Matching powers in a factorization for a sech-type well in two-dimensional hyperbolic space

(a) A particle in two-dimensional hyperbolic space of curvature −1 has H = −∇² + V with V = −11 sech²r + 29 sech⁴r − 34 sech⁶r + 15 sech⁸r − 9 sech¹⁰r (ħ²/2m = 1), where r is the distance from a fixed point. E₀ is its lowest energy. Choose the factorization so as to cancel as much of V as possible. Does it give E₀ exactly?
(b) As in (a), with V = −16 sech²r + 39 sech⁴r − 43 sech⁶r + 21 sech⁸r − 9 sech¹⁰r.

Bounds are rounded outwards (lower ones down, upper ones up). Percentages come from the rounded numbers as printed.

(a) The ground state has no node, so work among radial states. Here ∇²ψ = ψ″ + ψ′ coth r, with weight sinh r. Put y = sech²r ∈ (0, 1], so that y′ = −2y tanh r, tanh²r = 1 − y and V = −11y + 29y² − 34y³ + 15y⁴ − 9y⁵.

For real W(r), integrating ‖ψ′ + Wψ‖² by parts gives H = A†A + U, with A = d/dr + W and U = V + div W − W², where div W = W′ + W coth r. As A†A ≥ 0, E₀ ≥ inf U, and a number lies under U if the difference can be written with no negative term. Take W = (k + by + ay²) tanh r, and cancel the coefficients in U of
  y⁵: a² − 9 = 0, take a = 3
  y⁴: −a² + 2ab + 15 = 6b + 6 = 0, so b = −1
  y³: −2ab + 2ak + b² + 5a − 34 = 6k − 12 = 0, so k = 2

With W = (2 − y + 3y²) tanh r,
  div W = 2 + 3y − 12y² + 15y³ and W² = 4 − 8y + 17y² − 19y³ + 15y⁴ − 9y⁵
  U = −2
is constant. A annihilates χ = exp(−∫W), and W → 2 as r → ∞, so χ is normalizable. So E₀ = −2 exactly.

For comparison: take ψ = (1 + 2y)φ with φ = (sech r)^(3/2), so that ψ′/φ = (−3/2 − 7y) tanh r. Averaging over the normalized φ², ⟨yⁿ⁺¹⟩/⟨yⁿ⟩ = (n + 1)/(n + 2), so ⟨y⟩ = 1/2, ⟨y²⟩ = 1/3, ⟨y³⟩ = 1/4, ⟨y⁴⟩ = 1/5, ⟨y⁵⟩ = 1/6, ⟨y⁶⟩ = 1/7 and ⟨y⁷⟩ = 1/8. Then
  norm = ⟨1 + 4y + 4y²⟩ = 1 + 2 + 4/3 = 13/3
  kinetic = ⟨9/4 + 75y/4 + 28y² − 49y³⟩ = 9/4 + 75/8 + 28/3 − 49/4 = 209/24
  potential = ⟨−11y − 15y² + 38y³ − 5y⁴ − 85y⁵ + 24y⁶ − 36y⁷⟩ = −11/2 − 5 + 19/2 − 1 − 85/6 + 24/7 − 9/2 = −362/21
and E₀ ≤ (209/24 − 362/21)/(13/3) = −1433/728 < −1.968. That is too high by 1.4% of the binding energy (2.25 below the continuum at 1/4).

(b) Put y = sech²r ∈ (0, 1], so that y′ = −2y tanh r, tanh²r = 1 − y and V = −16y + 39y² − 43y³ + 21y⁴ − 9y⁵.

Take W = (k + by + ay²) tanh r, and cancel the coefficients in U of
  y⁵: a² − 9 = 0, take a = 3
  y⁴: −a² + 2ab + 21 = 6b + 12 = 0, so b = −2
  y³: −2ab + 2ak + b² + 5a − 43 = 6k − 12 = 0, so k = 2

With W = (2 − 2y + 3y²) tanh r,
  div W = 2 + 4y − 15y² + 15y³ and W² = 4 − 12y + 24y² − 28y³ + 21y⁴ − 9y⁵
  U = −2
is constant. A annihilates χ = exp(−∫W), and W → 2 as r → ∞, so χ is normalizable. So E₀ = −2 exactly.

For comparison: the state ψ = (sech r)^a has ⟨yⁿ⁺¹⟩/⟨yⁿ⟩ = (2a + 2n − 1)/(2a + 2n + 1), and kinetic energy 2a²/(2a + 1). So ⟨H⟩ = 2a²/(2a + 1) − 16(2a − 1)/(2a + 1) + 39(2a − 1)/(2a + 3) − 43(2a − 1)/(2a + 5) + 21(2a − 1)/(2a + 7) − 9(2a − 1)/(2a + 9), which has a minimum near a = 1.84, and a = 2 gives E₀ ≤ 8/5 − 48/5 + 117/7 − 43/3 + 63/11 − 27/13 = −5912/3003 < −1.968. That is too high by 1.4% of the binding energy (2.25 below the continuum at 1/4).